Free energy of a lattice gas with plaquette interactions

Each site of the infinite square lattice is empty (0) or occupied (1). Every 2×2 block has Boltzmann weight 1 with no particle, one particle or four particles; 2 with just a diagonal pair or three particles; and is otherwise forbidden. Bound κ = lim Z^(1/N), where Z sums these weights on a rectangle of N sites with free boundaries. The free energy per site is −kT ln κ.

Bounds are rounded outwards (lower ones down, upper ones up), and the gaps between them come from the printed numbers.

Let λₙ and μₙ be the growth factors of Z per row on an open strip and on a cylinder, with rows of n sites. Building Z column by column instead uses a matrix S that is symmetric, because the weights are mirror symmetric. Rayleigh's principle for S, with half of a strip as trial vector, gives κ^(n−m) ≥ λₙ/λₘ for odd m < n, and tr Sⁿ gives κⁿ ≤ μₙ for even n (Calkin–Wilf).

Each growth factor is the top eigenvalue of a transfer matrix T. Rows equivalent under spatial symmetry form one class. Entry (i, j) sums the weights of all rows of class j that can follow one of class i. Rows that are forbidden, or that nothing can follow, are left out.

Strip of 1, on 0, 1: T = [1 1; 1 1], so λ₁ = 2.
Strip of 2, on 00, 01, 11: T = [1 2 0; 1 2 2; 0 4 1] has the characteristic factor x² − 3x − 8, so λ₂ = (3 + √41)/2 ≈ 4.7016.
Cylinder of 2, joined both ways round, on 00, 01, 11: T = [1 2 0; 1 4 4; 0 8 1] has the characteristic factor x² − 5x − 30, so μ₂ = (5 + √145)/2 ≈ 8.5208.
Strip of 3, on 000, 001, 010, 011, 101, 111: T = [1 2 1 0 1 0; 1 1 2 2 0 0; 1 4 0 0 4 4; 0 2 0 4 4 2; 1 0 4 8 0 4; 0 0 4 4 4 1] maps (10, 14, 36, 38, 51, 44) to (125, 172, 446, 472, 634, 544), so 172/14 ≤ λ₃ ≤ 125/10. Numerically, λ₃ ≈ 12.403.
Cylinder of 3, on 000, 001, 011, 111: T = [1 3 0 0; 1 4 0 0; 0 0 16 4; 0 0 12 1] has the characteristic factor x² − 17x − 32, so μ₃ = (17 + √417)/2 ≈ 18.710.
Strip of 4, on 0000, 0001, 0010, 0011, 0101, 0110, 0111, 1001, 1011, 1111: T = [1 2 2 0 2 0 0 1 0 0; 1 1 3 2 2 0 0 0 2 0; 1 3 2 0 4 0 4 2 0 0; 0 2 0 0 4 4 2 2 0 0; 1 2 4 4 8 0 8 0 8 8; 0 0 0 8 0 0 0 0 16 4; 0 0 4 2 8 0 4 0 12 2; 1 0 4 4 0 0 0 0 0 0; 0 2 0 0 8 8 12 0 8 4; 0 0 0 0 16 4 4 0 8 1] maps (18, 34, 51, 53, 200, 139, 166, 13, 217, 189) to (601, 1145, 1712, 1782, 6678, 4652, 5556, 434, 7264, 6345), so 434/13 ≤ λ₄ ≤ 1145/34. Numerically, λ₄ ≈ 33.468.
Cylinder of 4, on 0000, 0001, 0011, 0101, 0111, 1111: T = [1 4 0 2 0 0; 1 5 0 4 4 0; 0 0 8 0 0 0; 1 8 0 16 32 16; 0 4 0 16 32 4; 0 0 0 32 16 1] has the characteristic factor x⁵ − 55x⁴ − 283x³ + 12731x² − 54026x + 4512, so μ₄ ≈ 56.313.
Cylinder of 6, on 000000, 000001, 000011, 000101, 000111, 001001, 001011, 001111, 010101, 010111, 011011, 011111, 111111: T = [1 6 0 6 0 3 0 0 2 0 0 0 0; 1 7 0 9 4 4 0 0 4 4 0 0 0; 0 0 8 0 0 0 24 4 0 0 0 0 0; 1 9 0 20 16 4 0 0 16 32 0 16 0; 0 4 0 16 8 4 0 0 16 16 16 4 0; 1 8 0 8 8 8 0 0 0 0 0 0 0; 0 0 12 0 0 0 48 24 0 0 0 0 0; 0 0 4 0 0 0 48 8 0 0 0 0 0; 1 12 0 48 48 0 0 0 64 192 0 192 64; 0 4 0 32 16 0 0 0 64 128 64 144 16; 0 0 0 0 32 0 0 0 0 128 128 128 16; 0 0 0 16 4 0 0 0 64 144 64 64 4; 0 0 0 0 0 0 0 0 128 96 48 24 1], so μ₆ ≈ 405.91.

Each eigenvalue lies between a Rayleigh quotient and the largest ratio (Tv)ᵢ/vᵢ of a positive vector (Collatz–Wielandt), and what follows uses those enclosures unrounded, or the exact values. The table skips some odd n, takes the best m, and gives the least gap so far in ln κ over the estimated entropy, Δ ≈ 0.37 per site.
n | m | κ ≥ | κ ≤ | gap/Δ | time
2 | 1 | 2.3507 | 2.9191 | 59% | <0.01 s
3 | 1 | 2.4902 | – | 43% | <0.01 s
4 | 3 | 2.6984 | 2.7394 | 4.1% | <0.01 s
5 | 3 | 2.7062 | – | 3.3% | <0.01 s
6 | 5 | 2.7160 | 2.7211 | 0.51% | <0.01 s
8 | 7 | 2.7167 | 2.7179 | 0.12% | <0.01 s
10 | 9 | 2.71673 | 2.71705 | 0.032% | 0.01 s
12 | 11 | 2.716739 | 2.716832 | 0.0093% | 0.05 s
14 | 13 | 2.716739 | 2.716770 | 0.0031% | 0.2 s
16 | 15 | 2.7167398 | 2.7167496 | 0.00097% | 1 s

Parity matters here: μ₃^(1/3) = 2.655 is below κ.

Altogether 0.9994325 ≤ ln κ ≤ 0.9994362. With all weights raised to the powers 1 ∓ 0.005, μ₁₆ gives κ ≤ 2.7082042 and κ ≤ 2.7253267. As ln κ is convex in that power, chords to κ ≥ 2.7167398 bound its slope, the mean log weight per site: 0.6293 ≤ ⟨ln w⟩ ≤ 0.6312. So the entropy has 0.3682 ≤ ln κ − ⟨ln w⟩ ≤ 0.3702.